Free energy of the ternary alloy on the bilayer honeycomb lattice

The infinite bilayer honeycomb lattice has sites A, B, C and D in each cell (x,y). The bonds are A–B, A–C, A–C(−1,0), A–C(0,−1), B–D, B–D(−1,0), B–D(0,−1), C–D and their translates, where a bare letter means cell 0. Each site holds an atom a, b or c, at equal chemical potentials. aᵢ is 1 if site i holds a, [ab]ᵢⱼ is 1 if the two sites hold one a and one b, both are otherwise 0, and so on. The Boltzmann weight has a factor (4/5)^([ab]ᵢⱼ) · (3/4)^([ac]ᵢⱼ) · (3/2)^([bc]ᵢⱼ) for each bond. Z sums these weights on a box of N sites with free boundaries. Bound p = lim (ln Z)/N, which is −βf per site.

Bounds are rounded outwards (lower ones down, upper ones up). Gaps and percentages come from the printed numbers.

Give the states a, b, c independent probabilities (1/11, 5/11, 5/11) on every site. By Gibbs–Bogoliubov, p is at least any state's entropy plus its mean log weight, here 0.9348 + (20/121) ln(4/5) + (20/121) ln(3/4) + (100/121) ln(3/2), so p ≥ 1.1854.

Order the sites by y, then x, then letter, and write the weight as a product of one factor W per site, which depends on that site and on a few earlier ones, its shield. Summing over the last site turns its W into a number R(shield), and so on backwards, so each site multiplies Z by between min R and max R. Moving a positive factor from some sites in one W to their translates in another leaves p unchanged, and can make R more even. Each site is numbered 0, and its shield 1, 2, … is the first k of its list, but always includes those before the semicolon, with which it interacts.
A: C(−1,0), C(0,−1); D(−1,0), D(0,−1), C(1,−1), D(1,−1)
B: A, D(−1,0), D(0,−1); D(1,−1), C(1,−1), D(2,−1)
C: A; B, C(1,−1), D(1,−1), C(−1,0), C(2,−1)
D: C, B; D(1,−1), C(1,−1), D(−1,0), D(2,−1)

With nothing moved, only the sites that interact with site 0 matter.
A: W = (4/5)^([ab]₀₁ + [ab]₀₂) · (3/4)^([ac]₀₁ + [ac]₀₂) · (3/2)^([bc]₀₁ + [bc]₀₂), so R(aa) = 1 + 16/25 + 9/16 = 881/400, R(ab) = R(ba) = 2×4/5 + 9/8 = 109/40, R(ac) = R(ca) = 2×3/4 + 6/5 = 27/10, R(bb) = 16/25 + 1 + 9/4 = 389/100, R(bc) = R(cb) = 3/5 + 2×3/2 = 18/5, R(cc) = 9/16 + 9/4 + 1 = 61/16.
B: W = (4/5)^([ab]₀₁ + [ab]₀₂ + [ab]₀₃) · (3/4)^([ac]₀₁ + [ac]₀₂ + [ac]₀₃) · (3/2)^([bc]₀₁ + [bc]₀₂ + [bc]₀₃). The 27 sums run from R(aaa) = 1 + 0.512 + 0.422 = 1.934 to R(bbb) = 0.512 + 1 + 3.375 = 4.887.
C: W = (4/5)^([ab]₀₁) · (3/4)^([ac]₀₁) · (3/2)^([bc]₀₁), so R(a) = 1 + 4/5 + 3/4 = 51/20, R(b) = 4/5 + 1 + 3/2 = 33/10, R(c) = 3/4 + 3/2 + 1 = 13/4.
D: W = (4/5)^([ab]₀₁ + [ab]₀₂) · (3/4)^([ac]₀₁ + [ac]₀₂) · (3/2)^([bc]₀₁ + [bc]₀₂), so R(aa) = 1 + 16/25 + 9/16 = 881/400, R(ab) = R(ba) = 2×4/5 + 9/8 = 109/40, R(ac) = R(ca) = 2×3/4 + 6/5 = 27/10, R(bb) = 16/25 + 1 + 9/4 = 389/100, R(bc) = R(cb) = 3/5 + 2×3/2 = 18/5, R(cc) = 9/16 + 9/4 + 1 = 61/16.
Hence, rounding outwards, 881/400 × 1.933 × 51/20 × 881/400 ≤ e^(4p) ≤ 389/100 × 4.887 × 33/10 × 389/100, and 0.793 ≤ p ≤ 1.375.

At k = 1, move factors from 1 of A to 0 of C; 2 of A to 0 of C; 1 of B to 0 of A; 2 of B to 0 of D; 3 of B to 0 of D; 1 of C to 0 of A; 2 of D to 0 of B and 1 of D to 0 of C.
A: W = (4/5)^([ab]₀₁ + [ab]₀₂) · (3/4)^([ac]₀₁ + [ac]₀₂) · (3/2)^([bc]₀₁ + [bc]₀₂) · (13/9)^(−a₀ + a₁ + a₂) · (7/10)^a₀, so R(aa) = 1.011 + 1.335 + 1.174 = 3.520, R(ab) = R(ba) = 0.560 + 1.156 + 1.625 = 3.341, R(ac) = R(ca) = 0.5250 + 1.7333 + 1.0833 ≈ 3.342, R(bb) = 0.310 + 1 + 2.250 = 3.560, R(bc) = R(cb) = 0.291 + 2×1.500 = 3.291, R(cc) = 0.273 + 2.250 + 1 = 3.523.
B: W = (4/5)^([ab]₀₁ + [ab]₀₂ + [ab]₀₃) · (3/4)^([ac]₀₁ + [ac]₀₂ + [ac]₀₃) · (3/2)^([bc]₀₁ + [bc]₀₂ + [bc]₀₃ − a₀) · (10/7)^(a₁ + a₂ + a₃). The 27 sums run from R(abc) = 0.5714 + 1.7143 + 1.6071 ≈ 3.893 to R(bbb) = 0.341 + 1 + 3.375 = 4.716.
C: W = (4/5)^([ab]₀₁) · (3/4)^([ac]₀₁) · (3/2)^([bc]₀₁) · (9/13)^(2a₀ − a₁) · (5/7)^a₀, so R(a) = 0.4945 + 1.1556 + 1.0833 ≈ 2.733, R(b) = 0.274 + 1 + 1.500 = 2.774, R(c) = 0.257 + 1.500 + 1 = 2.757.
D: W = (4/5)^([ab]₀₁ + [ab]₀₂) · (3/4)^([ac]₀₁ + [ac]₀₂) · (3/2)^([bc]₀₁ + [bc]₀₂ + a₂) · (7/10)^(2a₀) · (7/5)^a₁, so R(aa) = 3.554, R(ab) = 0.549 + 1.120 + 1.575 = 3.244, R(ac) = 3.245, R(ba) = 3.476, R(bb) = 0.314 + 1 + 2.250 = 3.564, R(bc) = R(cb) = 3.294, R(ca) = 3.476, R(cc) = 3.526.
Hence, rounding outwards, 3.290 × 3.892 × 2.733 × 3.243 ≤ e^(4p) ≤ 3.561 × 4.717 × 2.774 × 3.564, and 1.182 ≤ p ≤ 1.279.

Next, arbitrary moved factors are optimized for each side separately, the lower one by a local search. The upper bound is then the Markov entropy decomposition, which replaces the entropy per site by that of a site given its shield. Gaps are relative to Δ = p − 1.0518, the gain over uniformly random states, which is 0.173 at the midpoint of the best bounds.
k | shield states | p ≥ | p ≤ | gap/Δ | time
1 | 48 | 1.198 | 1.273 | 43% | 0.2 s
2 | 54 | 1.206 | 1.264 | 34% | 0.2 s
3 | 108 | 1.213 | 1.240 | 16% | 0.3 s
4 | 324 | 1.2225 | 1.2271 | 2.7% | 0.5 s
5 | 972 | 1.2235 | 1.2261 | 1.5% | 2 s
6 | 2,916 | 1.22428 | 1.22521 | 0.54% | 10 s

The Bethe approximation, 1.22378, lies 0.29% of Δ below the best lower bound. At k = 4, the upper bound is 1.375 with nothing moved, 1.2725 with one-site factors, 1.2273 with pairs and 1.2271 with triples, as with all factors.

The local distribution that attains the k = 6 upper bound has, uncertified, ⟨[ab]ᵢⱼ⟩ = 0.083, ⟨[ac]ᵢⱼ⟩ = 0.076 and ⟨[bc]ᵢⱼ⟩ = 0.502, against 0.083, 0.083 and 0.413 in the product state. With the weight (3/2)^([bc]ᵢⱼ) changed to w^([bc]ᵢⱼ), the bounds on p are these.
w | product state ≥ | k = 4 ≥ | k = 4 ≤
8/7 | 0.979 | 0.98996 | 0.99042
5/4 | 1.043 | 1.05901 | 1.05981
4/3 | 1.091 | 1.1134 | 1.1149
3/2 | 1.185 | 1.2225 | 1.2271
5/3 | 1.273 | 1.330 | 1.341
2 | 1.490 | 1.537 | 1.571
3 | 2.214 | 2.217 | 2.236